# Bounds from the two-particle reduced Hamiltonian: 8 electrons in 6 orbitals of Zn(CN)(OH)₂⁻ with its C–N bond stretched to 1.35 Å

Zn(CN)(OH)₂⁻, trigonal planar at the metal, with its C–N bond stretched from 1.17 to 1.35 Å. We keep 8 electrons in 6 localized RHF/def2-SVP orbitals, and freeze the other 54. Filled in the mean field: 1 = sp(N), 2 = πz(C–N), 3 = π(C–N), 4 = σ(C–N). Empty: 5 = σ*(C–N), 6 = πz*(C–N).

H = Σ h_pq E_pq + ½ Σ (pq|rs) (E_pq E_rs − δ_qr E_ps), where E_pq = a†_p↑ a_q↑ + a†_p↓ a_q↓. It is defined by these rounded integrals, in units of 10 millihartree, with h_pq = h_qp and (pq|rs) = (qp|rs) = (rs|pq). Any others are zero.
h11 = −397, h22 = −354, h33 = −348, h44 = −460, h55 = −332, h66 = −323, h14 = −20, h15 = 9, h26 = 48, h45 = 44
(11|11) = 75, (11|22) = 48, (11|33) = 46, (11|44) = 48, (11|55) = 49, (11|66) = 45, (22|22) = 49, (22|33) = 45, (22|44) = 55, (22|55) = 53, (22|66) = 49, (33|33) = 48, (33|44) = 54, (33|55) = 52, (33|66) = 45, (44|44) = 80, (44|55) = 72, (44|66) = 55, (55|55) = 70, (55|66) = 56, (66|66) = 54
(12|12) = 5, (13|13) = 5, (14|14) = 1, (15|15) = 3, (16|16) = 5, (23|23) = 2, (24|24) = 7, (25|25) = 3, (26|26) = 15, (34|34) = 6, (35|35) = 3, (36|36) = 1, (45|45) = 17, (46|46) = 3, (56|56) = 4
(11|14) = 1, (11|15) = 6, (11|26) = −17, (11|45) = −13, (22|14) = 1, (22|15) = −2, (22|26) = −5, (22|45) = −4, (33|14) = 1, (33|15) = −2, (33|26) = −3, (33|45) = −3, (44|15) = −5, (44|26) = −3, (44|45) = −5, (55|14) = −1, (55|15) = −4, (55|26) = −2, (55|45) = −3, (66|15) = −3, (66|26) = 1
(12|16) = −5, (12|24) = 3, (12|25) = −1, (12|46) = −2, (12|56) = 1, (13|34) = 3, (13|35) = −1, (14|15) = −1, (14|26) = −2, (14|45) = −3, (15|26) = −2, (15|45) = −2, (16|24) = −3, (16|25) = 1, (16|46) = 1, (16|56) = −2, (24|56) = 5, (25|46) = 3, (26|45) = 12

Proved bounds are rounded outwards, and the gaps between them come from the printed numbers. Means, estimates and other approximate numbers below are rounded one at a time, so a list of them can miss its exact total in the last digit, and one that shows as zero may just be small. The bounds and gains that are used to compare choices come from unrounded coefficients, so a proof with rounded ones can differ from them. Choices that are combined are tuned again together, so their gains do not simply add.

The aim is to bound the lowest energy E of 8 electrons from below, with a proof that diagonalizes only a two-particle matrix.

## A trial state

H is small enough to diagonalize numerically, so we use the ground state and its energy to choose a short trial state, allowing up to nine configurations and 36 determinants in all. For an upper bound, mix these configurations, where |↑222↓0⟩ means a†_1↑ a†_2↑ a†_2↓ a†_3↑ a†_3↓ a†_4↑ a†_4↓ a†_5↓ acting on the vacuum, and so on:
φ1 = |222200⟩
φ2 = |202202⟩
φ3 = |2↑2↑↓↓⟩ − 2|2↑2↓↑↓⟩ + |2↑2↓↓↑⟩ + |2↓2↑↑↓⟩ − 2|2↓2↑↓↑⟩ + |2↓2↓↑↑⟩
φ4 = |222020⟩
φ5 = |↑↑22↓↓⟩ − |↑↓22↓↑⟩ − |↓↑22↑↓⟩ + |↓↓22↑↑⟩
φ6 = |202022⟩
φ7 = |022202⟩
φ8 = |↑222↓0⟩ − |↓222↑0⟩
φ9 = |↑22↓20⟩ − |↓22↑20⟩
The determinant |222200⟩ has the energy −2·397 − 2·354 − 2·348 − 2·460 + 75 + 49 + 48 + 80 + 4·48 + 4·46 + 4·48 + 4·45 + 4·55 + 4·54 − 2·5 − 2·5 − 2·1 − 2·2 − 2·7 − 2·6 = −1734. By the Slater–Condon rules, the lower triangle of ⟨φi|H + 1734|φj⟩ is
φ1: 0
φ2: 15, 65
φ3: 72, 42, 2082
φ4: 17, 0, 42, 244
φ5: 10, 10, −114, 0, 602
φ6: 0, 17, 72, 15, 0, 311
φ7: 5, 5, 0, 0, 4, 0, 139
φ8: 4, 0, 12, 6, −58, 0, −4, 200
φ9: 4, 0, 18, −42, 38, 0, 0, −22, 428
Take ψ = 100 φ1 − 19 φ2 − 3 φ3 − 7 φ4 − 2 φ5 + 2 φ6 − 3 φ7 − 2 φ8 − φ9. Then ⟨ψ|H + 1734|ψ⟩ = −69740 and ⟨ψ|ψ⟩ = 10557, so E ≤ −1734 − 69740/10557 ≤ −1740.60.

## Putting every pair in the lowest pair state

Each of N particles belongs to N − 1 pairs, so H is the sum over all pairs of M/(N − 1), where M = h(1) + h(2) + (N − 1) v(1, 2) is Coleman's reduced Hamiltonian for two particles, and v is the repulsion. If M's lowest eigenvalue is m, then M − m is a sum of projectors on pair states, each of which contributes the square of an operator that removes a pair. There are N(N − 1)/2 pairs, so E ≥ N m/2.

Write s12 for the singlet pair state of orbitals 1 and 2, t12 for their triplets, and so on. The diagonal of M is 2 h_pp + (N − 1)(pp|pp) for s_pp, and h_pp + h_qq + (N − 1)((pp|qq) ± (pq|pq)) for s_pq and t_pq. All eigenvalues below include the off-diagonal elements too, and were bounded in exact arithmetic.

With N = 8 electrons, the diagonal is
s11 −269, s12 −380, s13 −388, s14 −514, s15 −365, s16 −370, s22 −365, s23 −373, s24 −380, s25 −294, s26 −229, s33 −360, s34 −388, s35 −295, s36 −349, s44 −360, s45 −169, s46 −377, s55 −174, s56 −235, s66 −268
t12 −450, t13 −458, t14 −528, t15 −407, t16 −440, t23 −401, t24 −478, t25 −336, t26 −439, t34 −472, t35 −337, t36 −363, t45 −407, t46 −419, t56 −291
Its lowest singlet and triplet eigenvalues are at least −559.76 and −540.48, so E ≥ −4·559.76 = −2239.04.

The same can be done with the 4 holes. The completely filled state has the energy −1124. Holes repel each other as electrons do, and their one-particle matrix is minus the Fock matrix of that state, h′_pq = −h_pq − Σ_r (2 (pq|rr) − (pr|rq)):
h′11 = −131, h′22 = −163, h′33 = −167, h′44 = −154, h′55 = −272, h′66 = −203, h′14 = 22, h′15 = 6, h′26 = 1, h′45 = 3

With N = 4 holes, the diagonal is
s11 −37, s12 −135, s13 −145, s14 −138, s15 −247, s16 −184, s22 −179, s23 −189, s24 −131, s25 −267, s26 −174, s33 −190, s34 −141, s35 −274, s36 −232, s44 −68, s45 −159, s46 −183, s55 −334, s56 −295, s66 −244
t12 −165, t13 −175, t14 −144, t15 −265, t16 −214, t23 −201, t24 −173, t25 −285, t26 −264, t34 −177, t35 −292, t36 −238, t45 −261, t46 −201, t56 −319
Its lowest singlet and triplet eigenvalues are at least −347.05 and −325.3, so E ≥ −1124 − 2·347.05 = −1818.1.

Holes do better, so go on with holes. The bound is still about 77.5 below the upper bound.

## Limits on how the pairs can be distributed

From now on let s12 and t12 also stand for the mean numbers of hole pairs in those states, and n1 for the mean number of holes in orbital 1. Counting pairs gives 3 n1 = 2 s11 + Σ_q (s1q + t1q), over q ≠ 1. The bound lets all 6 pairs sit in one state, which fermions can't do. None of these quantities can be negative:
- 3 − Σ s, summed over all singlet states, which is half the excess of the total spin squared over its least value.
- 1 − n_p + s_pp, 2 − n_p − n_q + 2 s_pq and 6 − 3 n_p − 3 n_q + 2 t_pq, from squaring the operators that add a pair of holes (the D condition).
- n_p − 2 s_pp, n_p + s_pq − t_pq and 3 n_p − 3 s_pq − t_pq, from squaring the operators that flip a spin in p, or move a particle from p to q without or with a spin matrix (the G condition).
Subtracting any positive multiples of them from H only lowers it, and changes only the diagonal of M and a constant. Subtracting x s_pq or x t_pq lowers that element by 3x, and subtracting x n_p lowers each element by x for each of its particles in p.

Optimizing all 103 quantities together shows that they could raise the bound to about −1761.45 (computed, not proved), and we look for a short proof that comes close to that. We add a few quantities at a time, and stop when the rest would close little of the gap to the upper bound.

## Round 1

The bound so far would be reached by about these numbers of pairs, after sharing out any under 0.1 among the rest:
s44 = 0.19, s55 = 5.81
They imply n ≈ (0.00, 0.00, 0.00, 0.13, 3.87, 0.00), against (0.00, 0.08, 0.00, 0.02, 1.98, 1.92) in ψ. That puts more than two holes in orbital 5. By itself a quantity can help only if it is negative for these numbers, and it can be used most heavily if it is nearly zero in ψ. Each table has a selection of the quantities not yet subtracted. Of those that are clearly negative, it has up to seven that are most negative compared with their effect on M, and any with Σ s. Of those that are clearly positive, it has the one that is smallest in ψ. The last column is what each quantity would add alone, with the best multiples (computed, not proved).

| quantity | for these numbers | in ψ | gain |
| --- | --- | --- | --- |
| 3 − Σ s | −3.00 | 0.00 | 21.8 |
| n5 − 2 s55 | −7.75 | 0.01 | 34.6 |
| 6 − 3 n1 − 3 n5 + 2 t15 | −5.62 | 0.06 | 41.6 |
| 6 − 3 n2 − 3 n5 + 2 t25 | −5.62 | 0.05 | 41.2 |
| 6 − 3 n3 − 3 n5 + 2 t35 | −5.62 | 0.07 | 41.1 |
| 6 − 3 n4 − 3 n5 + 2 t45 | −6.00 | 0.01 | 43.2 |
| n4 + s46 − t46 | 0.13 | 0.00 | 0.0 |
| 6 − 3 n5 − 3 n6 + 2 t56 | −5.62 | 0.01 | 20.6 |

Optimizing these together, and leaving out those that add little, leads us to subtract
7.7(6 − 3 n4 − 3 n5 + 2 t45)

This leaves the constant 46.2 to pay, and the diagonal of M becomes
s11 −37, s12 −135, s13 −145, s14 −114.9, s15 −223.9, s16 −184, s22 −179, s23 −189, s24 −107.9, s25 −243.9, s26 −174, s33 −190, s34 −117.9, s35 −250.9, s36 −232, s44 −21.8, s45 −112.8, s46 −159.9, s55 −287.8, s56 −271.9, s66 −244
t12 −165, t13 −175, t14 −120.9, t15 −241.9, t16 −214, t23 −201, t24 −149.9, t25 −261.9, t26 −264, t34 −153.9, t35 −268.9, t36 −238, t45 −261, t46 −177.9, t56 −295.9
Its lowest singlet and triplet eigenvalues are at least −302.21 and −302.36, so E ≥ −1124 − 2·302.36 − 46.2 = −1774.92.

## Round 2

The bound so far would be reached by about these numbers of pairs, after sharing out any under 0.1 among the rest:
t24 = 0.2, t56 = 5.8
They imply n ≈ (0.00, 0.07, 0.00, 0.07, 1.93, 1.93).

| quantity | for these numbers | in ψ | gain |
| --- | --- | --- | --- |
| 3 − Σ s | 3.00 | 0.00 | 0.0 |
| 1 − n5 + s55 | −0.93 | 0.01 | 6.8 |
| 1 − n6 + s66 | −0.93 | 0.04 | 7.2 |
| n2 + s24 − t24 | −0.13 | 0.09 | 0.6 |
| n4 + s24 − t24 | −0.13 | 0.02 | 2.0 |
| 2 − n5 − n6 + 2 s56 | −1.87 | 0.02 | 5.0 |
| n5 + s56 − t56 | −3.87 | 0.09 | 9.8 |
| n6 + s56 − t56 | −3.87 | 0.03 | 10.1 |

Optimizing these together with the ones subtracted earlier, and leaving out those that add little, leads us to subtract, in all,
3.3(1 − n6 + s66) + 11.7(6 − 3 n4 − 3 n5 + 2 t45) + 2.6(n6 + s56 − t56)

This leaves the constant 73.5 to pay, and the diagonal of M becomes
s11 −37, s12 −135, s13 −145, s14 −102.9, s15 −211.9, s16 −183.3, s22 −179, s23 −189, s24 −95.9, s25 −231.9, s26 −173.3, s33 −190, s34 −105.9, s35 −238.9, s36 −231.3, s44 2.2, s45 −88.8, s46 −147.2, s55 −263.8, s56 −267, s66 −252.5
t12 −165, t13 −175, t14 −108.9, t15 −229.9, t16 −213.3, t23 −201, t24 −137.9, t25 −249.9, t26 −263.3, t34 −141.9, t35 −256.9, t36 −237.3, t45 −261, t46 −165.2, t56 −275.4
Its lowest singlet and triplet eigenvalues are at least −282.54 and −282.56, so E ≥ −1124 − 2·282.56 − 73.5 = −1762.62.

## Where the slack is

As we saw, all the quantities together give about −1761.45. They only change the diagonal of M. The full D, Q and G conditions, whose squares also mix different orbitals, would give about −1741.22 with the same limit on the spin (both computed, not proved).

The lower bound is at most 22.02 below the upper bound. Evaluating each nonnegative part in ψ shows where that slack lies.

| part | slack |
| --- | --- |
| 3.3(1 − n6 + s66) | 0.12 |
| 11.7(6 − 3 n4 − 3 n5 + 2 t45) | 0.15 |
| 2.6(n6 + s56 − t56) | 0.07 |
| the pairs above the lowest eigenvalue of M | 21.68 |

## Result

So −1762.62 ≤ E ≤ −1740.60 is proved for this Hamiltonian. The window is 22.02 wide (about 220 millihartree). Diagonalizing in floating point gives E ≈ −1740.88, which isn't part of the proof.

# The same method for 8 electrons in 6 orbitals of Zn(CN)(OH)₂⁻ with its C–N bond stretched to 1.90 Å

Zn(CN)(OH)₂⁻, trigonal planar at the metal, with its C–N bond stretched from 1.17 to 1.90 Å. We keep 8 electrons in 6 localized RHF/def2-SVP orbitals, and freeze the other 54. Filled in the mean field: 1 = s(N), 2 = pz(N), 3 = π(C–N), 4 = σ(C–N). Empty: 5 = σ*(C–N), 6 = pz(C).

H = Σ h_pq E_pq + ½ Σ (pq|rs) (E_pq E_rs − δ_qr E_ps), where E_pq = a†_p↑ a_q↑ + a†_p↓ a_q↓. It is defined by these rounded integrals, in units of 10 millihartree, with h_pq = h_qp and (pq|rs) = (qp|rs) = (rs|pq). Any others are zero.
h11 = −393, h22 = −352, h33 = −249, h44 = −351, h55 = −311, h66 = −247, h14 = −27, h15 = 10, h26 = 21, h34 = 1, h35 = −1, h45 = 48
(11|11) = 71, (11|22) = 62, (11|33) = 27, (11|44) = 46, (11|55) = 46, (11|66) = 26, (22|22) = 63, (22|33) = 29, (22|44) = 48, (22|55) = 47, (22|66) = 29, (33|33) = 46, (33|44) = 39, (33|55) = 43, (33|66) = 47, (44|44) = 57, (44|55) = 55, (44|66) = 42, (55|55) = 58, (55|66) = 47, (66|66) = 61
(12|12) = 12, (13|13) = 1, (14|14) = 4, (15|15) = 5, (16|16) = 1, (24|24) = 3, (25|25) = 2, (26|26) = 3, (34|34) = 2, (35|35) = 2, (36|36) = 2, (45|45) = 18, (46|46) = 2, (56|56) = 3
(11|14) = −2, (11|15) = 5, (11|26) = −9, (11|45) = −18, (22|14) = 2, (22|15) = −1, (22|26) = −8, (22|45) = −15, (33|14) = 2, (33|15) = −3, (33|26) = 3, (33|45) = 8, (44|14) = 5, (44|15) = −5, (44|26) = −2, (44|45) = −4, (55|14) = 3, (55|15) = −4, (55|26) = −1, (55|45) = −1, (66|14) = 1, (66|15) = −4, (66|26) = 6, (66|45) = 12
(12|16) = −3, (12|24) = 3, (12|25) = −2, (12|56) = 1, (14|15) = −5, (14|45) = −2, (15|26) = −1, (15|45) = −1, (16|24) = −1, (24|25) = −2, (24|56) = 1, (25|46) = 1, (26|45) = 6, (34|35) = 1, (46|56) = 2

The aim is to bound the lowest energy E of 8 electrons from below, with a proof that diagonalizes only a two-particle matrix.

## A trial state

H is small enough to diagonalize numerically, so we use the ground state and its energy to choose a short trial state, allowing up to nine configurations and 36 determinants in all. For an upper bound, mix these configurations, where |2↑220↓⟩ means a†_1↑ a†_1↓ a†_2↑ a†_3↑ a†_3↓ a†_4↑ a†_4↓ a†_6↓ acting on the vacuum, and so on:
φ1 = |222200⟩
φ2 = |222020⟩
φ3 = |2↑2↑↓↓⟩ − |2↑2↓↑↓⟩ − |2↓2↑↓↑⟩ + |2↓2↓↑↑⟩
φ4 = |2↑220↓⟩ − |2↓220↑⟩
φ5 = |↑22↓20⟩ − |↓22↑20⟩
φ6 = |220202⟩
φ7 = |022220⟩
φ8 = |202202⟩
φ9 = |↑↑22↓↓⟩ − |↑↓22↓↑⟩ − |↓↑22↑↓⟩ + |↓↓22↑↑⟩
The determinant |222200⟩ has the energy −2·393 − 2·352 − 2·249 − 2·351 + 71 + 63 + 46 + 57 + 4·62 + 4·27 + 4·46 + 4·29 + 4·48 + 4·39 − 2·12 − 2·1 − 2·4 − 2·3 − 2·2 = −1493. By the Slater–Condon rules, the lower triangle of ⟨φi|H + 1493|φj⟩ is
φ1: 0
φ2: 18, 93
φ3: 22, 22, 412
φ4: 0, 0, 100, 72
φ5: 2, −34, 6, 0, 246
φ6: 2, 0, 0, 0, 0, 21
φ7: 5, 4, 0, 0, −20, 0, 181
φ8: 3, 0, 22, 28, 0, 0, 0, 132
φ9: 4, 0, −54, 12, 22, 0, 6, 6, 572
Take ψ = 100 φ1 − 18 φ2 − 6 φ3 + 9 φ4 − 3 φ5 − 8 φ6 − 3 φ7 − 3 φ8 − φ9. Then ⟨ψ|H + 1493|ψ⟩ = −54269 and ⟨ψ|ψ⟩ = 10734, so E ≤ −1493 − 54269/10734 ≤ −1498.05.

## Putting every pair in the lowest pair state

All eigenvalues below include the off-diagonal elements too, and were bounded in exact arithmetic.

With N = 8 electrons, the diagonal is
s11 −289, s12 −227, s13 −446, s14 −394, s15 −347, s16 −451, s22 −263, s23 −398, s24 −346, s25 −320, s26 −375, s33 −176, s34 −313, s35 −245, s36 −153, s44 −303, s45 −151, s46 −290, s55 −216, s56 −208, s66 −67
t12 −395, t13 −460, t14 −450, t15 −417, t16 −465, t23 −398, t24 −388, t25 −348, t26 −417, t34 −341, t35 −273, t36 −181, t45 −403, t46 −318, t56 −250
Its lowest singlet and triplet eigenvalues are at least −493.44 and −482.19, so E ≥ −4·493.44 = −1973.76.

The same can be done with the 4 holes. The completely filled state has the energy −1038. Holes repel each other as electrons do, and their one-particle matrix is minus the Fock matrix of that state, h′_pq = −h_pq − Σ_r (2 (pq|rr) − (pr|rq)):
h′11 = −69, h′22 = −121, h′33 = −160, h′44 = −137, h′55 = −193, h′66 = −185, h′14 = 10, h′15 = 11, h′26 = −4, h′34 = −1, h′35 = 1, h′45 = −21

With N = 4 holes, the diagonal is
s11 75, s12 32, s13 −145, s14 −56, s15 −109, s16 −173, s22 −53, s23 −194, s24 −105, s25 −167, s26 −210, s33 −182, s34 −174, s35 −218, s36 −198, s44 −103, s45 −111, s46 −190, s55 −212, s56 −228, s66 −187
t12 −40, t13 −151, t14 −80, t15 −139, t16 −179, t23 −194, t24 −123, t25 −179, t26 −228, t34 −186, t35 −230, t36 −210, t45 −219, t46 −202, t56 −246
Its lowest singlet and triplet eigenvalues are at least −242.42 and −250.49, so E ≥ −1038 − 2·250.49 = −1538.98.

Holes do better, so go on with holes. The bound is still about 40.9 below the upper bound.

## Limits on how the pairs can be distributed

From now on let s12 and t12 also stand for the mean numbers of hole pairs in those states, and n1 for the mean number of holes in orbital 1. Counting pairs gives 3 n1 = 2 s11 + Σ_q (s1q + t1q), over q ≠ 1. None of these quantities can be negative:
- 3 − Σ s, summed over all singlet states, which is half the excess of the total spin squared over its least value.
- 1 − n_p + s_pp, 2 − n_p − n_q + 2 s_pq and 6 − 3 n_p − 3 n_q + 2 t_pq, from squaring the operators that add a pair of holes (the D condition).
- n_p − 2 s_pp, n_p + s_pq − t_pq and 3 n_p − 3 s_pq − t_pq, from squaring the operators that flip a spin in p, or move a particle from p to q without or with a spin matrix (the G condition).
Subtracting x s_pq or x t_pq lowers that element by 3x, and subtracting x n_p lowers each element by x for each of its particles in p.

Optimizing all 103 quantities together shows that they could raise the bound to about −1520.53 (computed, not proved), and we look for a short proof that comes close to that.

## Round 1

The bound so far would be reached by about these numbers of pairs, after sharing out any under 0.1 among the rest:
t46 = 0.35, t56 = 5.65
They imply n ≈ (0.00, 0.00, 0.00, 0.12, 1.88, 2.00), against (0.00, 0.03, 0.01, 0.08, 1.92, 1.96) in ψ. The last column is what each quantity would add alone, with the best multiples (computed, not proved).

| quantity | for these numbers | in ψ | gain |
| --- | --- | --- | --- |
| 3 − Σ s | 3.00 | 0.00 | 0.0 |
| 1 − n5 + s55 | −0.88 | 0.03 | 5.2 |
| 1 − n6 + s66 | −1.00 | 0.01 | 10.4 |
| 2 − n4 − n6 + 2 s46 | −0.12 | 0.04 | 0.5 |
| n4 + s46 − t46 | −0.23 | 0.01 | 1.0 |
| 2 − n5 − n6 + 2 s56 | −1.88 | 0.01 | 3.0 |
| n5 + s56 − t56 | −3.77 | 0.04 | 5.9 |
| n6 + s56 − t56 | −3.65 | 0.07 | 5.6 |

Optimizing these together, and leaving out those that add little, leads us to subtract
3.5(3 − Σ s) + 14.3(1 − n6 + s66) + 3.6(n6 + s56 − t56)

This leaves the constant 24.8 to pay, and the diagonal of M becomes
s11 85.5, s12 42.5, s13 −134.5, s14 −45.5, s15 −98.5, s16 −151.8, s22 −42.5, s23 −183.5, s24 −94.5, s25 −156.5, s26 −188.8, s33 −171.5, s34 −163.5, s35 −207.5, s36 −176.8, s44 −92.5, s45 −100.5, s46 −168.8, s55 −201.5, s56 −217.6, s66 −198
t12 −40, t13 −151, t14 −80, t15 −139, t16 −168.3, t23 −194, t24 −123, t25 −179, t26 −217.3, t34 −186, t35 −230, t36 −199.3, t45 −219, t46 −191.3, t56 −224.5
Its lowest singlet and triplet eigenvalues are at least −230.25 and −230.29, so E ≥ −1038 − 2·230.29 − 24.8 = −1523.38.

## Where the slack is

As we saw, all the quantities together give about −1520.53. They only change the diagonal of M. The full D, Q and G conditions, whose squares also mix different orbitals, would give about −1498.82 with the same limit on the spin (both computed, not proved).

The lower bound is at most 25.33 below the upper bound.

| part | slack |
| --- | --- |
| 3.5(3 − Σ s) | 0.00 |
| 14.3(1 − n6 + s66) | 0.10 |
| 3.6(n6 + s56 − t56) | 0.26 |
| the pairs above the lowest eigenvalue of M | 24.97 |

## Result

So −1523.38 ≤ E ≤ −1498.05 is proved for this Hamiltonian. The window is 25.33 wide (about 253 millihartree). Diagonalizing in floating point gives E ≈ −1498.54, which isn't part of the proof.

# The same method for 8 electrons in 6 orbitals of Zn(CN)(OH)₂⁻ with its C–N bond stretched to 2.75 Å

Zn(CN)(OH)₂⁻, trigonal planar at the metal, with its C–N bond stretched from 1.17 to 2.75 Å. We keep 8 electrons in 6 localized RHF/def2-SVP orbitals, and freeze the other 54. Filled in the mean field: 1 = s(N), 2 = pz(N), 3 = p(C), 4 = σ(C–N). Empty: 5 = σ*(C–N), 6 = pz(C).

H = Σ h_pq E_pq + ½ Σ (pq|rs) (E_pq E_rs − δ_qr E_ps), where E_pq = a†_p↑ a_q↑ + a†_p↓ a_q↓. It is defined by these rounded integrals, in units of 10 millihartree, with h_pq = h_qp and (pq|rs) = (qp|rs) = (rs|pq). Any others are zero.
h11 = −379, h22 = −331, h33 = −198, h44 = −300, h55 = −251, h66 = −203, h14 = −13, h15 = 6, h26 = 7, h34 = −1, h35 = −1, h45 = 51
(11|11) = 68, (11|22) = 64, (11|33) = 18, (11|44) = 49, (11|55) = 33, (11|66) = 18, (22|22) = 66, (22|33) = 18, (22|44) = 47, (22|55) = 33, (22|66) = 19, (33|33) = 53, (33|44) = 27, (33|55) = 44, (33|66) = 52, (44|44) = 47, (44|55) = 39, (44|66) = 28, (55|55) = 50, (55|66) = 48, (66|66) = 63
(12|12) = 13, (14|14) = 8, (15|15) = 4, (24|24) = 2, (25|25) = 1, (34|34) = 1, (35|35) = 2, (36|36) = 3, (45|45) = 15, (46|46) = 1, (56|56) = 3
(11|14) = −2, (11|15) = 2, (11|26) = −3, (11|45) = −19, (22|14) = 1, (22|26) = −3, (22|45) = −17, (33|14) = 2, (33|15) = −2, (33|26) = 1, (33|45) = 13, (44|14) = 3, (44|15) = −2, (44|26) = −1, (44|45) = −9, (55|14) = 2, (55|15) = −2, (55|45) = 6, (66|14) = 2, (66|15) = −2, (66|26) = 2, (66|45) = 14
(12|16) = −1, (12|24) = 1, (12|25) = −1, (14|15) = −5, (24|25) = −2, (26|45) = 2, (34|35) = 1, (46|56) = 1

The aim is to bound the lowest energy E of 8 electrons from below, with a proof that diagonalizes only a two-particle matrix.

## A trial state

H is small enough to diagonalize numerically, so we use the ground state and its energy to choose a short trial state, allowing up to nine configurations and 36 determinants in all. For an upper bound, mix these configurations, where |22↑20↑⟩ means a†_1↑ a†_1↓ a†_2↑ a†_2↓ a†_3↑ a†_4↑ a†_4↓ a†_6↑ acting on the vacuum, and so on:
φ1 = |22↑20↑⟩
φ2 = |22↑02↑⟩
φ3 = |22↑↑↑↓⟩ − 2|22↑↓↑↑⟩ + |22↓↑↑↑⟩
φ4 = |2202↑↑⟩
φ5 = |↑2↑2↑↓⟩ + |↑2↑2↓↑⟩ − 2|↓2↑2↑↑⟩
φ6 = |↑2↑↓2↑⟩ − |↓2↑↑2↑⟩
φ7 = |2↑↑↑↓2⟩ − |2↑↑↓↑2⟩
The determinant |22↑20↑⟩ has the energy −2·379 − 2·331 − 198 − 2·300 − 203 + 68 + 66 + 47 + 4·64 + 2·18 + 4·49 + 2·18 + 2·18 + 4·47 + 2·19 + 2·27 + 52 + 2·28 − 2·13 − 2·8 − 2·2 − 1 − 3 − 1 = −1343. By the Slater–Condon rules, the lower triangle of ⟨φi|H + 1343|φj⟩ is
φ1: 0
φ2: 15, 62
φ3: 2, 40, 101
φ4: −1, 0, 3, 8
φ5: −3, 0, −25, 0, 419
φ6: 0, 12, 2, 0, −101, 252
φ7: 4, 4, 2, 0, 0, 0, 224
Take ψ = 50 φ1 − 14 φ2 + 4 φ3 + 3 φ4 + φ5 + φ6 − φ7. Then ⟨ψ|H + 1343|ψ⟩ = −11499 and ⟨ψ|ψ⟩ = 2811, so E ≤ −1343 − 11499/2811 ≤ −1347.09.

## Putting every pair in the lowest pair state

All eigenvalues below include the off-diagonal elements too, and were bounded in exact arithmetic.

With N = 8 electrons, the diagonal is
s11 −282, s12 −171, s13 −451, s14 −280, s15 −371, s16 −456, s22 −200, s23 −403, s24 −288, s25 −344, s26 −401, s33 −25, s34 −302, s35 −127, s36 −16, s44 −271, s45 −173, s46 −300, s55 −152, s56 −97, s66 35
t12 −353, t13 −451, t14 −392, t15 −427, t16 −456, t23 −403, t24 −316, t25 −358, t26 −401, t34 −316, t35 −155, t36 −58, t45 −383, t46 −314, t56 −139
Its lowest singlet and triplet eigenvalues are at least −457.94 and −460.26, so E ≥ −4·460.26 = −1841.04.

The same can be done with the 4 holes. The completely filled state has the energy −935. Holes repel each other as electrons do, and their one-particle matrix is minus the Fock matrix of that state, h′_pq = −h_pq − Σ_r (2 (pq|rr) − (pr|rq)):
h′11 = −28, h′22 = −81, h′33 = −167, h′44 = −100, h′55 = −168, h′66 = −183, h′14 = −1, h′15 = 5, h′26 = −1, h′34 = 1, h′35 = 1, h′45 = −35

With N = 4 holes, the diagonal is
s11 148, s12 122, s13 −141, s14 43, s15 −85, s16 −157, s22 36, s23 −194, s24 −34, s25 −147, s26 −207, s33 −175, s34 −183, s35 −197, s36 −185, s44 −59, s45 −106, s46 −196, s55 −186, s56 −198, s66 −177
t12 44, t13 −141, t14 −5, t15 −109, t16 −157, t23 −194, t24 −46, t25 −153, t26 −207, t34 −189, t35 −209, t36 −203, t45 −196, t46 −202, t56 −216
Its lowest singlet and triplet eigenvalues are at least −209.79 and −217.48, so E ≥ −935 − 2·217.48 = −1369.96.

Holes do better, so go on with holes. The bound is still about 22.9 below the upper bound.

## Limits on how the pairs can be distributed

From now on let s12 and t12 also stand for the mean numbers of hole pairs in those states, and n1 for the mean number of holes in orbital 1. Counting pairs gives 3 n1 = 2 s11 + Σ_q (s1q + t1q), over q ≠ 1. None of these quantities can be negative:
- 3 − Σ s, summed over all singlet states, which is half the excess of the total spin squared over its least value.
- 1 − n_p + s_pp, 2 − n_p − n_q + 2 s_pq and 6 − 3 n_p − 3 n_q + 2 t_pq, from squaring the operators that add a pair of holes (the D condition).
- n_p − 2 s_pp, n_p + s_pq − t_pq and 3 n_p − 3 s_pq − t_pq, from squaring the operators that flip a spin in p, or move a particle from p to q without or with a spin matrix (the G condition).
Subtracting x s_pq or x t_pq lowers that element by 3x, and subtracting x n_p lowers each element by x for each of its particles in p.

Optimizing all 103 quantities together shows that they could raise the bound to about −1354.70 (computed, not proved), and we look for a short proof that comes close to that.

## Round 1

The bound so far would be reached by about these numbers of pairs, after sharing out any under 0.1 among the rest:
t46 = 0.41, t56 = 5.59
They imply n ≈ (0.00, 0.00, 0.00, 0.14, 1.86, 2.00), against (0.00, 0.00, 1.00, 0.18, 1.82, 1.00) in ψ. The last column is what each quantity would add alone, with the best multiples (computed, not proved).

| quantity | for these numbers | in ψ | gain |
| --- | --- | --- | --- |
| 1 − n3 + s33 | 1.00 | 0.00 | 0.0 |
| 1 − n5 + s55 | −0.86 | 0.07 | 5.6 |
| 1 − n6 + s66 | −1.00 | 0.00 | 8.3 |
| 2 − n4 − n6 + 2 s46 | −0.14 | 0.95 | 0.3 |
| n4 + s46 − t46 | −0.27 | 0.12 | 0.7 |
| 2 − n5 − n6 + 2 s56 | −1.86 | 0.08 | 4.2 |
| n5 + s56 − t56 | −3.73 | 0.90 | 8.1 |
| n6 + s56 − t56 | −3.59 | 0.08 | 7.2 |

Optimizing these together, and leaving out those that add little, leads us to subtract
3.2(1 − n5 + s55) + 6.7(1 − n6 + s66) + 2.2(2 − n5 − n6 + 2 s56)

This leaves the constant 14.3 to pay, and the diagonal of M becomes
s11 148, s12 122, s13 −141, s14 43, s15 −79.6, s16 −148.1, s22 36, s23 −194, s24 −34, s25 −141.6, s26 −198.1, s33 −175, s34 −183, s35 −191.6, s36 −176.1, s44 −59, s45 −100.6, s46 −187.1, s55 −184.8, s56 −196.9, s66 −179.3
t12 44, t13 −141, t14 −5, t15 −103.6, t16 −148.1, t23 −194, t24 −46, t25 −147.6, t26 −198.1, t34 −189, t35 −203.6, t36 −194.1, t45 −190.6, t46 −193.1, t56 −201.7
Its lowest singlet and triplet eigenvalues are at least −203.77 and −203.79, so E ≥ −935 − 2·203.79 − 14.3 = −1356.88.

## Round 2

The bound so far would be reached by about these numbers of pairs, after sharing out any under 0.1 among the rest:
s26 = 0.55, s46 = 0.22, s55 = 0.82, s56 = 0.54, s66 = 0.27, t35 = 1.59, t46 = 0.28, t56 = 1.73
They imply n ≈ (0.00, 0.18, 0.53, 0.17, 1.83, 1.29).

| quantity | for these numbers | in ψ | gain |
| --- | --- | --- | --- |
| 1 − n3 + s33 | 0.47 | 0.00 | 0.0 |
| 6 − 3 n2 − 3 n5 + 2 t25 | −0.05 | 0.54 | 0.0 |
| 3 n2 − 3 s26 − t26 | −1.10 | 0.00 | 0.4 |
| 2 − n3 − n5 + 2 s35 | −0.36 | 0.08 | 0.1 |
| n3 + s35 − t35 | −1.06 | 0.08 | 0.9 |
| 3 n4 − 3 s46 − t46 | −0.44 | 0.23 | 0.1 |

Optimizing these together with the ones subtracted earlier, and leaving out those that add little, leads us to subtract, in all,
2.1(1 − n5 + s55) + 8.8(1 − n6 + s66) + 1.3(3 n2 − 3 s26 − t26) + 1.1(n3 + s35 − t35) + 2.2(2 − n5 − n6 + 2 s56)

This leaves the constant 15.3 to pay, and the diagonal of M becomes
s11 148, s12 118.1, s13 −142.1, s14 43, s15 −80.7, s16 −146, s22 28.2, s23 −199, s24 −37.9, s25 −146.6, s26 −188.2, s33 −177.2, s34 −184.1, s35 −197.1, s36 −175.1, s44 −59, s45 −101.7, s46 −185, s55 −183.7, s56 −195.9, s66 −181.4
t12 40.1, t13 −142.1, t14 −5, t15 −104.7, t16 −146, t23 −199, t24 −49.9, t25 −152.6, t26 −196, t34 −190.1, t35 −202.5, t36 −193.1, t45 −191.7, t46 −191, t56 −200.7
Its lowest singlet and triplet eigenvalues are at least −202.65 and −202.73, so E ≥ −935 − 2·202.73 − 15.3 = −1355.76.

## Where the slack is

As we saw, all the quantities together give about −1354.70. They only change the diagonal of M. The full D, Q and G conditions, whose squares also mix different orbitals, would give about −1347.78 with the same limit on the spin (both computed, not proved).

The lower bound is at most 8.67 below the upper bound.

| part | slack |
| --- | --- |
| 2.1(1 − n5 + s55) | 0.15 |
| 8.8(1 − n6 + s66) | 0.01 |
| 1.3(3 n2 − 3 s26 − t26) | 0.00 |
| 1.1(n3 + s35 − t35) | 0.09 |
| 2.2(2 − n5 − n6 + 2 s56) | 0.17 |
| the pairs above the lowest eigenvalue of M | 8.26 |
| rounding of the total and of the rows above | −0.01 |

## Result

So −1355.76 ≤ E ≤ −1347.09 is proved for this Hamiltonian. The window is 8.67 wide (about 87 millihartree). Diagonalizing in floating point gives E ≈ −1347.29, which isn't part of the proof.